Six pairs in 12 evenly spaced levels, with constant pairing

A grain has 12 twofold levels at ε₁, …, ε₁₂ = 0, 1, …, 11. With b_i† creating a pair in level i and n_i = b_i†b_i = 0 or 1, H = Σ 2ε_i n_i − Σ G_ij b_i†b_j, where G_ij = 0.5 for all i and j. Bound the lowest energy E of 12 electrons that are all paired (924 states).

Bounds are rounded outwards (lower ones down, upper ones up). Gaps come from the printed numbers.

The best single filling of six levels gives E ≤ 30 − 3 = 27. Second-order perturbation theory lowers that by 0.5²/2 + 0.5²/4 + 0.5²/4 + 0.5²/6 + … (36 terms) ≈ 0.980, to 26.020, which the bounds below show to be over E. ⟨H⟩ is linear in the positive matrix P_ij = ⟨b_i†b_j⟩ of trace 6, and a single pair's energies are ≥ −1.22, 1.33, 3.43, 5.48, …, so E ≥ 6·(−1.22) = −7.32. Yang's cap of 6·7/12 = 7/2 on P's eigenvalues gives E ≥ (7/2)·(−1.22) + (5/2)·1.33 ≥ −0.95.

Projected BCS gives E ≤ 24.921 and diagonalization gives E ≤ 24.840, a gain of 2.16 on the single filling, and gaps are shares of that. Minimizing ⟨H⟩ under more and more conditions that every state obeys (⪰ 0 marks a Gram matrix) gives lower bounds:
(1) P ⪰ 0, ⟨n_i⟩ ≤ 1 and Σ⟨n_i⟩ = 6 (78 moments, 30 ms): E ≥ 5.272, gap 906%. This optimum has |P(1,2)| = 1.00, above √((1 − ⟨n₁⟩)(1 − ⟨n₂⟩)) = √((1 − 1.00)(1 − 1.00)), which (2) forbids.
(2) Holes, ⟨b_i b_j†⟩ ⪰ 0 (78 moments, 30 ms): E ≥ 23.637, gap 56%.
(3) Positive density matrices for all 66 sets of two levels (144 moments, 0.2 s): E ≥ 23.637, no gain to these digits.
(4) ⟨n_i n_j⟩ ⪰ 0 and Σ_j ⟨n_i n_j⟩ = 6⟨n_i⟩ (144 moments, 0.2 s): E ≥ 24.705, gap 6.3%.
(5) The 24 matrices ⟨m b_i†b_j + (1 − m) b_j b_i†⟩ ⪰ 0, with m = n_k or 1 − n_k and i, j ≠ k (144 moments, 0.2 s): E ≥ 24.705, no gain to these digits.
(6) Both halves of (5) separately, with Σ_(k≠i,j) ⟨n_k b_i†b_j⟩ = 5 P_ij for i ≠ j (804 moments, 0.7 s): E ≥ 24.722, gap 5.5%.
At (5), dropping (2) gives 24.643, (3) gives 23.786 and (4) gives 24.263.

Some of the moments at some of these optima (uncertified), beside the trial states':
optimum | (1) | (2) | (4) | (6) | projected BCS | diagonalization
⟨n₁⟩ | 1.00 | 0.94 | 0.97 | 0.97 | 0.98 | 0.98
⟨n₃⟩ | 1.00 | 0.87 | 0.95 | 0.95 | 0.95 | 0.95
⟨n₄⟩ | 1.00 | 0.76 | 0.92 | 0.92 | 0.93 | 0.93
⟨n₅⟩ | 0.94 | 0.58 | 0.87 | 0.87 | 0.87 | 0.87
⟨n₆⟩ | 0.41 | 0.53 | 0.73 | 0.73 | 0.74 | 0.74
⟨n₇⟩ | 0.23 | 0.47 | 0.27 | 0.27 | 0.26 | 0.26
⟨n₈⟩ | 0.14 | 0.42 | 0.13 | 0.13 | 0.13 | 0.13
⟨n₉⟩ | 0.10 | 0.24 | 0.08 | 0.08 | 0.07 | 0.07
⟨n₁₀⟩ | 0.07 | 0.13 | 0.05 | 0.05 | 0.05 | 0.05
⟨n₁₂⟩ | 0.04 | 0.06 | 0.03 | 0.03 | 0.02 | 0.02
P(6,1) | 0.64 | 0.16 | 0.07 | 0.07 | 0.07 | 0.07
P(6,5) | 0.62 | 0.45 | 0.15 | 0.15 | 0.16 | 0.16
P(6,7) | 0.31 | 0.49 | 0.37 | 0.35 | 0.29 | 0.31
P(6,8) | 0.24 | 0.46 | 0.23 | 0.23 | 0.21 | 0.22
P(6,12) | 0.13 | 0.17 | 0.09 | 0.09 | 0.10 | 0.09
P's top eigenvalue | 6.00 | 3.08 | 1.72 | 1.73 | 1.67 | 1.68

In all, E is 24.722 to 24.840, with the lower bound from step (6), whose own certificate isn't printed. Other sectors are bounded by separate runs of step (6) and of the trial states. A single electron added to level 7 blocks it and brings ε = 6, for an energy of 31.779 to 31.820, while 6 pairs have 24.722 to 24.840 and 7 have 36.284 to 36.395. The first minus the mean of the other two, an odd–even difference, is 1.161 to 1.317, so an unpaired electron in this level costs energy.